Cutting the cation of [6]radialene into fragments: lower bounds in the Hubbard model

The neutral parent is C₁₂H₁₂, with the SMILES C=C1C(=C)C(=C)C(=C)C(=C)C1=C. Its 12 carbons, numbered in that order, have one π orbital each, and the 12 bonds are 1–2–3–4, 5–6, 7–8, 9–10, 11–12, 2–11, 3–5, 5–7, 7–9 and 9–11. The Hamiltonian is H = −t Σ hᵢⱼ + U Σ nᵢ↑nᵢ↓, where hᵢⱼ = Σσ (c†ᵢσ cⱼσ + h.c.) hops along a bond. Here t = 1 and U = 2, so energies are in units of t.

We bound E₀, the lowest energy of this finite lattice model with 11 π electrons, using interacting pieces of at most six atoms.

Bounds are rounded outwards (lower ones down, upper ones up), unless marked “about”. Gaps and percentages come from the printed numbers.

From above, the best determinant found gives −9.276 and a Lanczos vector of spin 1/2 over 731,808 determinants gives E₀ ≤ −10.145, with a hopping energy of −13.3. For a lower bound, put xᵢ = nᵢ − 1 and qᵢ = xᵢ²/2. Since Σxᵢ = −1, the on-site terms equal 2Σqᵢ − 1, and any multiple μ(Σxᵢ + 1) can be subtracted. If H is cut into pieces, E₀ is at least the sum of their lowest eigenvalues, each taken over all electron numbers N and spins S (Anderson's bound).

Start with the bonds. Each term is shared equally among those of the 12 pieces that contain it. Here μ = −1.2, which leaves a constant of 0.2. Like pieces share a row.

piece | how many | N, S | energy ≥
−h₁₂ + 2q₁ + (2/3)q₂ + 1.2x₁ + 0.4x₂ | 6 | 2, 0 | −1.521
−h₂₃ + (2/3)(q₂ + q₃) + 0.4(x₂ + x₃) | 6 | 2, 0 | −1.695

So E₀ ≥ 0.2 − 6×1.521 − 6×1.695 = −19.096. The pieces' ground states disagree: ⟨q₂⟩ is 0.192 in {1, 2} but 0.209 in {2, 11} (the symmetry-averaged trial state has 0.192). Moving a little of a term to the piece where it contributes the higher energy raises the sum.

The next table tunes the shares, then adds a free-electron piece that spans the whole graph (its minimum is −Σ|one-electron levels|), and then lets overlapping pieces trade terms Sᵢ·Sⱼ, xᵢxⱼ and longer hops that cancel in the sum. Each entry has its own tuned μ. A piece that lies inside a larger one is dropped. A linking piece is a bond that those rings miss, with its neighbours if that makes at most six.

pieces | how many | atoms in each | equal | tuned | free piece | trades | gap/hopping energy | seconds
bonds | 12 | 2 | −19.062 | −18.603 | −12.511 | −12.511 | 18% | 0.4
stars (an atom and its neighbours) | 6 | 4 | −11.559 | −10.801 | −10.801 | −10.796 | 4.9% | 0.7
connected triples | 18 | 3 | −13.861 | −13.152 | −11.997 | −11.859 | 13% | 0.7
hexagons with linking pieces | 7 | 4–6 | −12.476 | −10.801 | −10.801 | −10.796 | 4.9% | 23
connected sets of four | 30 | 4 | −13.893 | −10.801 | −10.801 | −10.794 | 4.9% | 3.1
bonds with all their neighbours | 6 | 6 | −11.310 | −10.618 | −10.618 | −10.419 | 2.1% | 7.5

For the bonds with all their neighbours, the three steps remove 59%, 0% and 17% of the equal shares' gap. Without the free piece, the tuned bonds do worse than simply dropping U, which gives about −14.19.

Here is a whole certificate on the bonds with all their neighbours, with the shares from the column “trades” rounded. Here μ = −0.55, which leaves a constant of −0.45. Copies are images under the symmetries of H. A piece's slack is its mean in the symmetry-averaged trial state less its bound.

piece | copies | N, S | energy ≥ | slack
−0.48(h₁₂ + h₃₄) − 0.08(h₁₃ + h₂₄) − 0.02(h₁₅ + h₄,₁₁ + h₅,₁₁) + 0.08(h₁,₁₁ + h₄₅) − 0.43h₂₃ − 0.27(h₂,₁₁ + h₃₅) + q₁ + q₄ + 0.97(q₂ + q₃) + 0.03(q₅ + q₁₁) + 0.27(x₁ + x₄) + 0.25(x₂ + x₃) + 0.02(x₅ + x₁₁) + 0.12(x₁x₃ + x₂x₄) − 0.12(x₁x₁₁ + x₄x₅) + 0.22x₂x₃ − 0.11(x₂x₁₁ + x₃x₅) − 0.04(S₁·S₃ + S₂·S₄) + 0.04(S₁·S₁₁ + S₄·S₅) + 0.06S₂·S₃ − 0.03(S₂·S₁₁ + S₃·S₅) | 6 | 6, 0 | −1.566 | 0.042
−0.04(h₁₂ + h₃₄ + h₅₆ + h₇₈ + h₉,₁₀ + h₁₁,₁₂) + 0.02(h₁₅ + h₁₉ + h₂₆ + h₂,₁₀ + h₃₈ + h₃,₁₂ + h₄₇ + h₄,₁₁ + h₅,₁₀ + h₆₉ + h₇,₁₂ + h₈,₁₁) − 0.03(h₂₃ + h₂,₁₁ + h₃₅ + h₅₇ + h₇₉ + h₉,₁₁) + 0.04(h₂₇ + h₃₉ + h₅,₁₁) + 0.01(x₁ + x₂ + x₃ + x₄ + x₅ + x₆ + x₇ + x₈ + x₉ + x₁₀ + x₁₁ + x₁₂) | 1 | free | −0.616 | 0.062

So E₀ ≥ −0.45 − 6×1.566 − 0.616 = −10.462. The slacks of all copies add up to 0.314, which is this certificate's gap up to rounding, and 80% of that lies in the piece on {1, 2, 3, 4, 5, 11} and its images. The best entry in the table of all the cuts gives −10.419 ≤ E₀ ≤ −10.145.